Sturmian bounds for H₁₂¹¹⁺ as a bicapped pentagonal antiprism

Nuclei 1–5 (charge 1) are at height z = 0.4, 0.85 from the z axis, at azimuths 0°, 72°, …, 288°; nuclei 6–10 (charge 1) are at height z = −0.4, 0.85 from the z axis, at azimuths 36°, 108°, …, 324°; nucleus 11 (charge 1) is at (0,0,1.2); nucleus 12 (charge 1) is at (0,0,−1.2). They are held fixed. An electron in ℝ³, at distances r₁, …, r₁₂ from them, has H = −½Δ − 1/r₁ − … − 1/r₁₂ in atomic units. We enclose its ground energy E.

Bounds are rounded outwards (lower ones down, upper ones up), and the ratios Mv/v up for E's lower bound and down for its upper one. Gaps and percentages of −E come from the printed bounds.

The point group D₅d makes the sites within {1–10} and {11,12} equivalent. The table gives the distances Rᵢⱼ, the potential of the other charges Zⱼ, and ⟨H⟩ (rounded up) in each nucleus's own 1s orbital. Distances, overlaps and matrices are shown rounded, but used unrounded.
site | to 1–10 | to 11,12 | Σ Zⱼ/Rᵢⱼ | 1s energy
1 | 0.957 (×2), 0.999 (×2), 1.59 (×2), 1.62 (×2), 1.88 | 1.17, 1.81 | 8.53 | −7.36
11 | 1.17 (×5), 1.81 (×5) | 2.4 | 7.46 | −6.84
Site 1 gives E ≤ −7.36, and merging all 12 units of charge gives E ≥ −72.

In the inner product of −½Δ + k²/2, k/rᵢ = Σₙ Pᵢₙ/n, where Pᵢₙ projects on the n² Sturmians of shell n about site i (hydrogen orbitals, all with exponent k). So H ≥ −k²/2 exactly when K = Σ ZᵢPᵢₙ/n is at most k (Birman–Schwinger). Past shell N, replacing 1/n by 1/(N+1) raises K and gives a lower bound on E, while replacing it by 0 gives an upper bound. As Σₙ Pᵢₙ = 1, either leaves a finite matrix.

For N = 1, K ≤ 6 + ½Σ ZᵢPᵢ₁, and that sum's nonzero eigenvalues are those of Mᵢⱼ = S(Rᵢⱼ)Zⱼ, with the overlap S(R) = (1+kR)e^(−kR). For a positive v, the top one lies between the least and greatest (Mv)ᵢ/vᵢ (Collatz–Wielandt). At k = 6.6, S(0.957) = 0.013, S(0.999) = 0.010, S(1.17) = 0.0039 and the rest are under 0.0005. Here are M, with its columns summed over equivalent sites, and a v:
M | 1–10 | 11,12 | v | Mv/v
1 | 1.048 | 0.004 | 1 | 1.053
11 | 0.020 | 1.000 | 1 | 1.021
So K ≤ 6 + 1.053/2 ≤ 6.6, and E ≥ −21.78.
For the upper bound, K ≥ Σ ZᵢPᵢ₁. At k = 2.6, S(0.957) = 0.290, S(0.999) = 0.268, S(1.17) = 0.194, S(1.59) = 0.082, S(1.62) = 0.078, S(1.81) = 0.051, S(1.88) = 0.044 and S(2.4) = 0.014. Here are M, with its columns summed over equivalent sites, and a v:
M | 1–10 | 11,12 | v | Mv/v
1 | 2.479 | 0.245 | 2 | 2.601
11 | 1.227 | 1.014 | 1 | 3.468
So K reaches 2.601 ≥ 2.6, and E ≤ −3.38.

More shells, with k tuned, give these bounds in interval arithmetic. Only functions invariant under D₅d are needed, as the ground state is positive.
N | functions | tail 12/(N+1) | lower | upper | gap/(−E) | time
1 | 2 | 6 | −21.3 | −3.4 | 175% | 20 ms
2 | 7 | 4 | −12.2 | −6.0 | 61% | 10 ms
3 | 16 | 3 | −10.6 | −8.3 | 23% | 10 ms
4 | 30 | 12/5 | −10.26 | −9.68 | 5.7% | 10 ms
6 | 78 | 12/7 | −10.215 | −10.178 | 0.36% | 20 ms
8 | 162 | 4/3 | −10.208 | −10.194 | 0.14% | 40 ms
12 | 473 | 12/13 | −10.2037 | −10.1989 | 0.047% | 0.2 s
16 | 1040 | 12/17 | −10.2029 | −10.2009 | 0.020% | 1.2 s
20 | 1940 | 4/7 | −10.20252 | −10.20160 | 0.0090% | 5.2 s
From N = 12 to 20 the gap falls like N^−3.2. The upper bound passes site 1's −7.36 by N = 3. An uncertified Ritz calculation in 552 Gaussians gives −10.20200.

A cut only misprices the weight beyond it. Here, uncertified, are the N = 20 trial state's weights ⟨Pᵢₙ⟩ in percent, the Gaussians' ⟨1/rᵢ⟩ = −∂E/∂Zᵢ, and the same derivative of the N = 2 lower bound.
site | n=1 | 2 | 3 | 4 | 5 | 6 | n>6 | ⟨1/rᵢ⟩ | at N=2
1 | 7.7 | 23.5 | 34.7 | 24.3 | 7.8 | 1.2 | 0.8 | 1.01 | 1.64
11 | 2.5 | 12.2 | 29.8 | 34.2 | 16.9 | 3.2 | 1.2 | 0.809 | 1.40
So ⟨−½Δ⟩ ≈ −10.20 + 10×1.01 + 2×0.809 ≈ 1.5. Cutting only some sites from 12 shells to 2 drops the lower bound from −10.21 to −11.50 for {1–10} (13% of −E) and −10.53 for {11,12} (3.1%).

Multiplying every length by t, at N = 12, with the nuclear repulsion U ≥ 50.09/t:
t | E | gap/(−E) | E + U at least
0.25 | [−29.1144, −29.1110] | 0.012% | 171
0.5 | [−17.8751, −17.8710] | 0.023% | 82.3
0.75 | [−12.9695, −12.9650] | 0.035% | 53.8
1 | [−10.2037, −10.1989] | 0.047% | 39.8
1.25 | [−8.4229, −8.4177] | 0.062% | 31.6
1.5 | [−7.1783, −7.1726] | 0.079% | 26.2
2 | [−5.5507, −5.5437] | 0.13% | 19.4
E rises with t (Lieb–Simon), so each row's lower bound holds out to the next, starting from −72 at t = 0. That keeps E + U above hydrogen's −0.5 for all t ≤ 2.